Bose–Hubbard model on the square lattice with diagonals at filling 3

Each site of the infinite square lattice with diagonals (both diagonals of every square are bonds) holds any number of bosons, n = b†b. A site has 4 side bonds and 4 diagonal bonds.
H = −Σ_side K_ij − Σ_diagonal K_ij + Σ u_i, with K_ij = b_i†b_j + h.c. and u = 15n(n − 1).
Bound e, the lowest energy per site at mean density ⟨n⟩ = 3.

Bounds and percentage ranges are rounded outwards (lower ends down, upper ends up). Gaps and other percentages come from the printed numbers.

Anderson's bound writes H as a sum of overlapping cluster Hamiltonians h, each at least its lowest level. A chemical potential handles the density: replacing u by v = u − 62n shifts e by −186. Each h conserves N = Σ n, so small N can be diagonalized (levels at or near the minimum are rounded down, to certified floors). For the tail of large N, h is bounded by a sum of one-site floors, since ±K_ij ≤ n_i + n_j.
A side bond has h = −K₁₂ + (1/8)(v₁ + v₂). On |3, 3⟩, |4, 2⟩, |5, 1⟩, |6, 0⟩ (symmetrized) it is [−24, −2√6, 0, 0; −2√6, −81/4, −√10, 0; 0, −√10, −9, −√6; 0, 0, −√6, 39/4]. For N = 0…6 the lowest levels are 0, −8.75, −16.366, −21.806, −25.627, −27.475, −27.5515. For whole n the floor is 1.875n² − 10.625n ≥ 2.5n − 22.5 on each end, so h ≥ 2.5N − 45, which is at least −27.5 from N = 7 on.
A diagonal bond has the same h as a side bond.
So e ≥ 186 + 2 × (−27.5515) + 2 × (−27.5515) ≥ 75.794.

Trial states bound e from above. The best Gutzwiller product of one-site states that was found has probabilities P(0), P(1), … ≈ <0.001, 0.010, 0.214, 0.559, 0.201, 0.016, <0.001, … with |⟨b⟩| = 1.47. From its unrounded amplitudes, on-site energy 97.884 and hopping −17.282 give e ≤ 80.602. Products of clusters of 2 sites, holding 1/4 of the diagonal bonds, give 80.571. Those of 3 sites, holding 1/3 of the side bonds and 1/6 of the diagonal bonds, give 80.534. Those of 4 sites, holding 1/2 of the side bonds and 1/4 of the diagonal bonds, give 80.491.

In the table, a cluster's bonds first have equal weights within a class, each with its share of its ends. Then each u, n and bond gets its own weight. The chemical potential is optimized for every entry. Sectors up to the listed N are certified one by one, on symmetric states, which hold the lowest level by Perron–Frobenius. A 4-clique is four mutually bonded sites, and also counts as two triangles on one bond. Gaps from the reweighted bounds to 80.491 are relative to T = 17.3, the size of the hopping energy in the cluster product.
clusters | sites | N ≤ | states in the largest sector | e ≥ (equal) | e ≥ (reweighted) | gap | seconds
bonds | 2, 2 | 24 | 13 | 75.794 | 75.794 | 27% | 0.2
triangles | 3 | 12 | 49 | 77.577 | 77.609 | 17% | 0.2
4-cliques | 4 | 16 | 145 | 78.366 | 78.366 | 12% | 0.2
two triangles on one bond | 4, 4, 4 | 16 | 525 | 78.355 | 78.427 | 12% | 3

Once averaged over the lattice's symmetries, a state has the same ⟨n⟩, ⟨u⟩ and ⟨K⟩ throughout each class, and reweighting exploits that. The optimum of the equally weighted two triangles on one bond has these uncertified averages:
part | averages | its best share of the class's u or K
α: 2 sites of degree 2 | ⟨n⟩ = 3.00, ⟨u⟩ = 96.56 | 0.17
β: 1 site of degree 3 | ⟨n⟩ = 3.00, ⟨u⟩ = 96.70 | 0.14
γ: 1 site of degree 3 | ⟨n⟩ = 3.00, ⟨u⟩ = 97.34 | 0.38
2 side bonds α–β | ⟨K⟩ = 4.59 | 0.14
2 diagonal bonds α–γ | ⟨K⟩ = 4.67 | 0.79
1 side bond β–γ | ⟨K⟩ = 4.57 | 0.46
δ: 4 sites of degree 3 | ⟨n⟩ = 3.00, ⟨u⟩ = 96.89 | 0.30
4 side bonds δ–δ | ⟨K⟩ = 4.56 | 0.40
2 diagonal bonds δ–δ | ⟨K⟩ = 4.70 | 0.20
ε: 2 sites of degree 2 | ⟨n⟩ = 3.00, ⟨u⟩ = 96.53 | <0.01
ζ: 2 sites of degree 3 | ⟨n⟩ = 3.00, ⟨u⟩ = 97.04 | 0.01
2 side bonds ε–ζ | ⟨K⟩ = 4.52 | <0.01
2 diagonal bonds ε–ζ | ⟨K⟩ = 4.72 | 0.01
1 side bond ζ–ζ | ⟨K⟩ = 4.55 | <0.01
After reweighting, ⟨u⟩ = 96.90 to 96.91 on sites, ⟨K⟩ = 4.62 on side bonds and ⟨K⟩ = 4.62 on diagonal bonds. Leaving the weights of n, of u or of the bonds unoptimized gives 78.360, 78.357 or 78.366. With all weights free, also making equivalent sites agree on every P(n) up to n = 6 adds nothing visible. Thus 78.427 ≤ e ≤ 80.491, and the Gutzwiller bound is too high by 0.64% to 13% of T.

With the hopping scaled by s, using reweighted two triangles on one bond:
s | e ≥ | Gutzwiller e ≤ | its largest |⟨b⟩|
1/4 | 89.280 | 90.000 | 0
1/2 | 86.714 | 88.240 | 1.23
3/4 | 82.864 | 84.727 | 1.39
5/4 | 73.678 | 76.138 | 1.52
3/2 | 68.729 | 71.447 | 1.55
2 | 58.438 | 61.604 | 1.59
As e is concave in s, the true hopping energy at s = 1 is at least (58.438 − 80.491)/1 = −22.053 and at most (80.491 − 86.714)/0.5 = −12.446.